Turning an unconverged T2′ solve into a rigorous bound

Example 1: the carbon dioxide anion with its C–O3 bond stretched to 2.70 Å, in 3-21G

The carbon dioxide anion (CO₂⁻, SMILES O=[C][O-], with its heavy atoms numbered from the left), with its C–O3 bond stretched from 1.25 to 2.70 Å. Its nuclei are fixed at these points, in Å:
O1 −0.02 −1.64 0
C −0.544 −0.502 0
O3 0.429 2.016 0
We keep 17 electrons in 24 localized ROHF/3-21G orbitals of the doublet, and freeze 6 core electrons. Filled in Hartree–Fock: 1 = sp(O1), 2 = σ(O1–C), 3 = π(O1–C), 4 = πz(O1–C), 5 = sp(C), 6 = s(O3), 7 = pz(O3), 8 = p(O3). Half filled: 9 = p′(O3). Empty: 10 = σ*(O1–C), 11 = π*(O1–C), 12 = πz*(O1–C). Outer (empty, and beyond the valence shells): 13–16 = s, px, py, pz on O1; 17–20 = s, px, py, pz on C; 21–24 = s, px, py, pz on O3.

H is the Hamiltonian in these orbitals, defined by its integrals rounded to doubles, and E₀ is its lowest doublet energy, in this finite basis and not the continuum. Energies are in millihartree, measured from the Hartree–Fock energy, rounded to −186.36947 hartree. Hartree–Fock means the solution that our iterations reach, which need not be the lowest. Bounds are proved, rounding errors included, and other numbers are only computed. The bounds are rounded outwards, and the windows between them come from the printed numbers. A solve can stop short of its optimum, usually by under 0.1 millihartree, so two solves of the same program can differ slightly.

A lower bound L comes from a semidefinite program that writes H − L as a sum of squares, plus terms that vanish at this electron number and spin. The P, Q and G conditions supply the squares O†O in which O is a sum of terms a_p a_q (P), of terms a†_p a†_q (Q), or of terms a†_p a_q and a constant (G). The T2′ condition supplies (C + u)†(C + u) + (C + v)(C + v)†, whose three-body parts cancel. Here C is a sum of cubic terms a†_p a_q a_r, and u and v are sums of single annihilators. We take the state with S_z = S, and use the terms of T2′ that change S_z by ½. The dual program minimizes the energy over one- and two-electron density matrices that give the vanishing terms a zero mean and no allowed square a negative one. No real state need have these relaxed density matrices.

An upper bound comes from a trial state, for which we try two or more choices of orbitals and starting point, suggested by a rough solve with T2′, and keep the most promising. Apart from the bound, we compute the state's second-order perturbation correction, from a random sample of its terms if there are too many to sum.

A selected-CI trial state of about 1 million determinants in localized orbitals gives E₀ ≤ −319.1, and second-order perturbation theory would lower its energy by 1.8. P, Q and G give E₀ ≥ −430.5, so the window between the bounds is 111.4 wide.

An iterative solver never satisfies the identity exactly. Any coefficients prove some bound. Subtract the Q, G and T2′ squares and the vanishing terms from H, choosing the latter so that no one-electron part is left. What remains is a constant c plus a sum over pairs of electrons of one two-electron operator K, which in an exact certificate would be the Gram matrix of the P squares. Each pair contributes at least K's lowest eigenvalue λ for its spin. With 9 electrons of spin up and 8 of spin down, there are 9·8/2 = 36 pairs ↑↑, 9·8 = 72 pairs ↑↓ and 8·7/2 = 28 ↓↓. So E₀ ≥ c + 36 λ(↑↑) + 72 λ(↑↓) + 28 λ(↓↓). In the tables we round c and each λ down, and work out that bound from them.

We add T2′, and solve with an augmented Lagrangian method that works on the squares' coefficients directly. It penalizes the identity's squared error, its Lagrange multipliers are the density matrices, and each step is one quasi-Newton update. We stop after various numbers of steps. The energy of the density matrices is no bound, as they aren't yet feasible or optimal.
steps | energy of the density matrices | c | λ(↑↑) | λ(↑↓) | λ(↓↓) | E₀ ≥
20 | −321.2 | −1291.87 | −33.0 | −53.1 | −31.7 | −7190.7
45 | −328.7 | −657.64 | −9.71 | −18.4 | −10.4 | −2623.2
75 | −332.3 | −489.33 | −4.68 | −9.67 | −10.2 | −1639.7
115 | −339.8 | −401.14 | −5.15 | −4.89 | −18.2 | −1448.3
165 | −342.7 | −376.81 | −2.25 | −3.62 | −11.1 | −1029.3
225 | −343.4 | −365.31 | −1.38 | −3.04 | −4.88 | −770.6
380 | −351.4 | −356.06 | −0.966 | −2.81 | −2.87 | −673.6
620 | −349.8 | −353.71 | −0.702 | −1.79 | −1.79 | −558.0
860 | −349.3 | −352.62 | −0.165 | −1.73 | −1.48 | −524.6

Look at step 45, where the eigenvalues cost about 36·9.71 + 72·18.4 + 28·10.4 = 1965.6. That assumes that every pair sits in K's lowest eigenvector. Here are its three lowest for each spin, with their largest components on pairs of orbitals, and the number of pairs that the trial state has in each.
spin | eigenvalue | largest components | pairs in the trial state
↑↑ | −9.71 | 0.92 (12,11) + 0.17 (19,12) − 0.16 (20,11) | 0.025
↑↑ | −9.24 | 0.85 (12,10) + 0.30 (12,2) + 0.20 (17,12) | 0.022
↑↑ | −7.75 | 0.75 (11,10) + 0.29 (11,2) + 0.24 (17,11) | 0.033
↑↓ | −18.4 | 0.60 (5,5) − 0.34 (11,11) + 0.32 (4,4) | 0.73
↑↓ | −13.0 | 0.46 (8,11) + 0.44 (11,8) − 0.41 (11,11) | 0.27
↑↓ | −12.4 | 0.81 (11,9) − 0.30 (18,9) + 0.30 (23,9) | 0.051
↓↓ | −10.4 | 0.96 (12,9) − 0.23 (20,9) + 0.09 (9,7) | 0.001
↓↓ | −10.4 | 0.96 (11,9) − 0.20 (18,9) + 0.07 (9,5) | 0.001
↓↓ | −6.80 | 0.61 (12,10) + 0.44 (12,2) − 0.29 (12,1) | 0.040

One remedy bounds the remainder with P, Q and G in place of P alone. We hold that step's T2′ squares fixed, multiply their sum by a factor θ, and solve the cheaper program for the other squares. Taking θ below 1 leaves a share of H to absorb the error. For an exact certificate it would cost at most (1 − θ) times the gain of T2′ over P, Q and G.
θ | E₀ ≥ | window
1 | −627.9 | 308.8
0.995 | −596.4 | 277.3
0.99 | −574.3 | 255.2
0.95 | −498.9 | 179.8
0.9 | −463.4 | 144.3

Another remedy repairs the identity. From step 45 we stop optimizing the bound, and only minimize the identity's squared error over the coefficients of all the squares.
repair steps | c | λ(↑↑) | λ(↑↓) | λ(↓↓) | E₀ ≥
2 | −593.09 | −9.61 | −13.2 | −12.8 | −2247.9
5 | −523.34 | −7.41 | −10.5 | −13.3 | −1918.5
10 | −445.76 | −4.99 | −10.5 | −10.9 | −1686.6
20 | −479.99 | −1.86 | −4.86 | −3.44 | −993.2
40 | −461.34 | −0.0748 | −0.131 | −0.0587 | −475.2
80 | −460.49 | −0.0001 | −0.0001 | −0.0001 | −460.6
160 | −460.49 | −0.0001 | −0.0001 | −0.0001 | −460.6

Such a direct repair can cost the bound more than it needs to. A gradual one first goes on optimizing with the density matrices held fixed, while it raises the penalty on the error in three stages of 40 steps. Here are both, from each stop. From the 30th repair step on we check the bound now and then, until the error is negligible or we reach 300 steps, and give the best.
steps | E₀ ≥, after a direct repair | after a gradual one
20 | −612.0 | −371.8
45 | −460.5 | −370.3
75 | −410.5 | −368.9
115 | −393.5 | −368.1
165 | −378.0 | −363.8
225 | −365.7 | −361.3
380 | −358.3 | −356.4
620 | −355.5 | −353.8
860 | −353.8 | −352.8
A converged solve gives E₀ ≥ −349.7, a window of 30.6.

Example 2: AsF⁻ at 2.40 Å (doublet), in 3-21G

The definitions and methods carry over from above, with every symbol now referring to this example.

AsF⁻, with its nuclei 2.40 Å apart along z. We keep 13 electrons in 16 localized ROHF/3-21G orbitals of the doublet, and freeze 30 core electrons. Filled in Hartree–Fock: 1 = s(As), 2 = px(As), 3 = σ(As–F), 4 = s(F), 5 = py(F), 6 = px(F). Half filled: 7 = py(As). Empty: 8 = σ*(As–F). Outer (empty, and beyond the valence shells): 9–12 = s, px, py, pz on As; 13–16 = s, px, py, pz on F.

Energies are in millihartree, measured from the Hartree–Fock energy, rounded to −2322.25132 hartree.

A selected-CI trial state of about 1 million determinants in localized orbitals gives E₀ ≤ −167.8, and second-order perturbation theory would lower its energy by less than 0.01. P, Q and G give E₀ ≥ −202.2, so the window between the bounds is 34.4 wide.

With 7 electrons of spin up and 6 of spin down, there are 7·6/2 = 21 pairs ↑↑, 7·6 = 42 pairs ↑↓ and 6·5/2 = 15 ↓↓. So E₀ ≥ c + 21 λ(↑↑) + 42 λ(↑↓) + 15 λ(↓↓).

We add T2′, and solve with an augmented Lagrangian method that works on the squares' coefficients directly. We stop after various numbers of steps.
steps | energy of the density matrices | c | λ(↑↑) | λ(↑↓) | λ(↓↓) | E₀ ≥
20 | −161.1 | −589.73 | −23.2 | −58.8 | −26.4 | −3942.6
45 | −165.4 | −250.72 | −6.08 | −17.4 | −7.07 | −1215.3
75 | −169.2 | −200.44 | −2.44 | −6.02 | −2.55 | −542.8
115 | −169.9 | −178.64 | −1.53 | −2.05 | −1.37 | −317.5
165 | −170.4 | −171.01 | −1.03 | −1.08 | −0.812 | −250.2
225 | −169.3 | −175.25 | −0.490 | −1.08 | −0.675 | −241.1
380 | −170.0 | −169.35 | −0.404 | −0.475 | −0.579 | −206.5
620 | −169.6 | −170.41 | −0.0859 | −0.229 | −0.205 | −185.0
860 | −169.7 | −170.15 | −0.0719 | −0.158 | −0.147 | −180.6

Look at step 45, where the eigenvalues cost about 21·6.08 + 42·17.4 + 15·7.07 = 964.5.
spin | eigenvalue | largest components | pairs in the trial state
↑↑ | −6.08 | 0.81 (8,5) + 0.42 (15,8) − 0.22 (8,7) | 0.12
↑↑ | −5.93 | 0.87 (8,6) + 0.40 (14,8) − 0.13 (14,3) | 0.096
↑↑ | −5.13 | 0.96 (7,6) + 0.22 (14,7) − 0.11 (6,5) | 0.94
↑↓ | −17.4 | 0.54 (3,3) − 0.50 (8,8) + 0.28 (3,8) | 0.69
↑↓ | −8.39 | 0.68 (9,9) − 0.34 (12,12) − 0.32 (10,10) | 0.012
↑↓ | −7.80 | 0.62 (8,5) − 0.38 (8,7) − 0.37 (8,15) | 0.22
↓↓ | −7.07 | 0.53 (8,7) − 0.49 (8,5) + 0.31 (7,3) | 0.14
↓↓ | −4.73 | 0.86 (8,6) − 0.28 (14,3) + 0.23 (14,8) | 0.057
↓↓ | −3.97 | 0.44 (11,8) − 0.39 (8,5) − 0.39 (7,4) | 0.064

One remedy bounds the remainder with P, Q and G in place of P alone.
θ | E₀ ≥ | window
1 | −269.0 | 101.2
0.99 | −244.2 | 76.4
0.97 | −227.6 | 59.8
0.95 | −220.7 | 52.9
0.8 | −199.2 | 31.4

Another remedy repairs the identity. From step 45 we stop optimizing the bound, and only minimize the identity's squared error over the coefficients of all the squares.
repair steps | c | λ(↑↑) | λ(↑↓) | λ(↓↓) | E₀ ≥
2 | −227.03 | −3.91 | −15.6 | −6.58 | −1063.1
5 | −210.07 | −2.72 | −12.1 | −3.46 | −827.3
10 | −199.15 | −2.09 | −5.32 | −2.20 | −499.5
20 | −199.86 | −0.660 | −1.43 | −0.772 | −285.4
40 | −198.14 | −0.119 | −0.352 | −0.239 | −219.1
80 | −199.32 | −0.0015 | −0.0073 | −0.0039 | −199.8
160 | −199.34 | −0.0001 | −0.0001 | −0.0001 | −199.4

steps | E₀ ≥, after a direct repair | after a gradual one
20 | −247.7 | −175.9
45 | −199.4 | −174.5
75 | −183.5 | −173.7
115 | −175.8 | −172.8
165 | −173.3 | −172.6
225 | −172.7 | −172.1
380 | −172.1 | −172.0
620 | −172.0 | −171.6
860 | −171.4 | −170.9
A converged solve gives E₀ ≥ −169.9, a window of 2.1.